A sum of squares for the transverse-field Ising model on a sawtooth ring of three triangles

Each site has a spin ½ with Pauli matrices X, Y, Z, and a string is a product of these. Enclose the lowest eigenvalue E₀ of
  (a) H = −2Z₁Z₂ − 4Z₁Z₃ − 4Z₁Z₅ − 2Z₁Z₆ − 2Z₂Z₃ − 2Z₃Z₄ − 4Z₃Z₅ − 2Z₄Z₅ − 2Z₅Z₆ − X₁ − 4X₂ − X₃ − 4X₄ − X₅ − 4X₆
  (b) H = 2Z₁Z₂ + 2Z₁Z₃ + 2Z₁Z₅ + 2Z₁Z₆ + 2Z₂Z₃ + 2Z₃Z₄ + 2Z₃Z₅ + 2Z₄Z₅ + 2Z₅Z₆ − 5X₁ − 5X₂ − 5X₃ − 5X₄ − 5X₅ − 5X₆

Bounds are rounded outwards (lower ones down, upper ones up). Unless stated otherwise, percentages come from the rounded numbers as printed.

(a) Giving each term its own lowest eigenvalue, E₀ ≥ −39. The aim is to write the energy as a constant plus squares A†A, whose means cannot be negative. H is unchanged by the site permutations (1 3 5)(2 4 6) and (1 3)(4 6). Average the ground state over the group that these generate, and write ≃ between operators that then have equal means. Then H ≃ −12Z₁Z₂ − 12Z₁Z₃ − 3X₁ − 12X₂. In A†A, two strings with real coefficients leave a cross term only if they commute, and a relative factor i reverses that. Take
  A₁ = 2 − 3X₆ − 2iZ₅Y₆
    A₁†A₁ = 17 − 12X₆ − 12Z₅Z₆ ≃ 17 − 12X₂ − 12Z₁Z₂
  A₂ = Z₁Y₃ + 3Z₁Y₅ − 3Z₃Y₅
    A₂² = 19 + 6Y₃Y₅ − 18Z₁Z₃ ≃ 19 + 6Y₁Y₃ − 18Z₁Z₃
  A₃ = 6Z₁ − 6Z₅ − iY₁ + iY₅
    A₃†A₃ = 74 − 72Z₁Z₅ − 12X₁ − 12X₅ − 2Y₁Y₅ ≃ 74 − 72Z₁Z₃ − 24X₁ − 2Y₁Y₃
Let W = 24A₁†A₁ + A₂² + 3A₃†A₃, and compare it with the energy term by term:
operator | coefficient in W | in 24H
Z₁Z₂ | 24·(−12) = −288 | −288
Z₁Z₃ | −18 + 3·(−72) = −234 | −288
X₁ | 3·(−24) = −72 | −72
X₂ | 24·(−12) = −288 | −288
Y₁Y₃ | 6 + 3·(−2) = 0 | 0
1 | 24·17 + 19 + 3·74 = 649 | 0
So 24H ≃ W − 649 − 54Z₁Z₃. As ⟨W⟩ ≥ 0 and no string's mean exceeds 1 in size, E₀ ≥ (−649 − 54)/24 = −703/24 ≥ −29.2917.

For an upper bound, take these blocks side by side (unnormalized, with Z = 1 on ↑):
  |↓↓⟩ on sites 1 and 3, with ⟨X₁⟩ = ⟨X₃⟩ = 0, ⟨Z₁⟩ = ⟨Z₃⟩ = −1, ⟨Z₁Z₃⟩ = 1
  2|↑⟩ + 5|↓⟩ on site 2, with ⟨X₂⟩ = 20/29, ⟨Z₂⟩ = −21/29
  2|↑⟩ + 5|↓⟩ on site 4, with ⟨X₄⟩ = 20/29, ⟨Z₄⟩ = −21/29
  2|↓↑⟩ + 5|↓↓⟩ on sites 5 and 6, with ⟨X₅⟩ = 0, ⟨Z₅⟩ = −1, ⟨X₆⟩ = 20/29, ⟨Z₆⟩ = −21/29, ⟨Z₅Z₆⟩ = 21/29
A term's mean is the product of its parts' means in the blocks. This gives ⟨H⟩ = −2·(−1)·(−21/29) − 4 − 4·(−1)·(−1) − 2·(−1)·(−21/29) − 2·(−21/29)·(−1) − 2·(−1)·(−21/29) − 4·(−1)·(−1) − 2·(−21/29)·(−1) − 2·(21/29) − 4·(20/29) − 4·(20/29) − 4·(20/29) = −840/29 ≤ −28.9655.

Hence −29.2917 ≤ E₀ ≤ −28.9655, a gap of 1.1% of the trial energy's depth below the spectrum's mean (at 0). Numerically (uncertified) E₀ ≈ −29.1202, so the lower bound has 53% of the slack. Of the unrounded lower bound's slack in the ground state, in shares rounded to add up, the squares in turn hold 37%, 22%, 27%, and the leftover terms 14%.

(b) Term by term, E₀ ≥ −48. Average as before. Then H ≃ 12Z₁Z₂ + 6Z₁Z₃ − 15X₁ − 15X₂. Take
  A₁ = 10 + 2Z₁Z₃ + 3Z₂Z₃ + 2Z₃Z₄ + 2Z₃Z₅ − 10X₃ − Z₃Z₆
    A₁² = 222 + 40Z₁Z₃ + 60Z₂Z₃ + 40Z₃Z₄ + 40Z₃Z₅ − 200X₃ − 20Z₃Z₆ + 12Z₁Z₂ + 8Z₁Z₄ + 8Z₁Z₅ − 4Z₁Z₆ + 12Z₂Z₄ + 12Z₂Z₅ − 6Z₂Z₆ + 8Z₄Z₅ − 4Z₄Z₆ − 4Z₅Z₆ ≃ 222 + 88Z₁Z₃ + 112Z₁Z₂ − 200X₁ + 2Z₂Z₄
  A₂ = 5 + Z₃Z₄ + Z₄Z₅ − 5X₄
    A₂² = 52 + 10Z₃Z₄ + 10Z₄Z₅ − 50X₄ + 2Z₃Z₅ ≃ 52 + 20Z₁Z₂ − 50X₂ + 2Z₁Z₃
Let W = A₁² + 4A₂²:
operator | in W | in 16H
Z₁Z₂ | 112 + 4·20 = 192 | 192
Z₁Z₃ | 88 + 4·2 = 96 | 96
X₁ | −200 | −240
X₂ | 4·(−50) = −200 | −240
Z₂Z₄ | 2 | 0
1 | 222 + 4·52 = 430 | 0
So 16H ≃ W − 430 − 40X₁ − 40X₂ − 2Z₂Z₄. Thus E₀ ≥ (−430 − 40 − 40 − 2)/16 = −32.

For an upper bound, take these blocks side by side:
  2|↑↑↑⟩ + 3|↑↑↓⟩ + 3|↑↓↑⟩ + 3|↑↓↓⟩ + 3|↓↑↑⟩ + 3|↓↑↓⟩ + 3|↓↓↑⟩ + 2|↓↓↓⟩ on sites 1, 2 and 3, with ⟨X₁⟩ = ⟨X₂⟩ = ⟨X₃⟩ = 30/31, ⟨Z₁⟩ = ⟨Z₃⟩ = 0, ⟨Z₁Z₂⟩ = ⟨Z₁Z₃⟩ = ⟨Z₂Z₃⟩ = −5/31
  4|↑↑↑⟩ + 5|↑↑↓⟩ + 6|↑↓↑⟩ + 5|↑↓↓⟩ + 5|↓↑↑⟩ + 6|↓↑↓⟩ + 5|↓↓↑⟩ + 4|↓↓↓⟩ on sites 4, 5 and 6, with ⟨X₄⟩ = ⟨X₆⟩ = 50/51, ⟨Z₄⟩ = ⟨Z₅⟩ = ⟨Z₆⟩ = 0, ⟨X₅⟩ = 49/51, ⟨Z₄Z₅⟩ = ⟨Z₅Z₆⟩ = −10/51
This gives ⟨H⟩ = 2·(−5/31) + 2·(−5/31) + 2·(−5/31) + 2·(−10/51) + 2·(−10/51) − 5·(30/31) − 5·(30/31) − 5·(30/31) − 5·(50/51) − 5·(49/51) − 5·(50/51) ≤ −30.8760.

Hence −32 ≤ E₀ ≤ −30.8760, a gap of 3.6% of the trial energy's depth below the spectrum's mean (at 0). Numerically E₀ ≈ −31.4443, so the upper bound has 51% of the slack. The squares hold 39%, 4%, and the leftover terms 57%.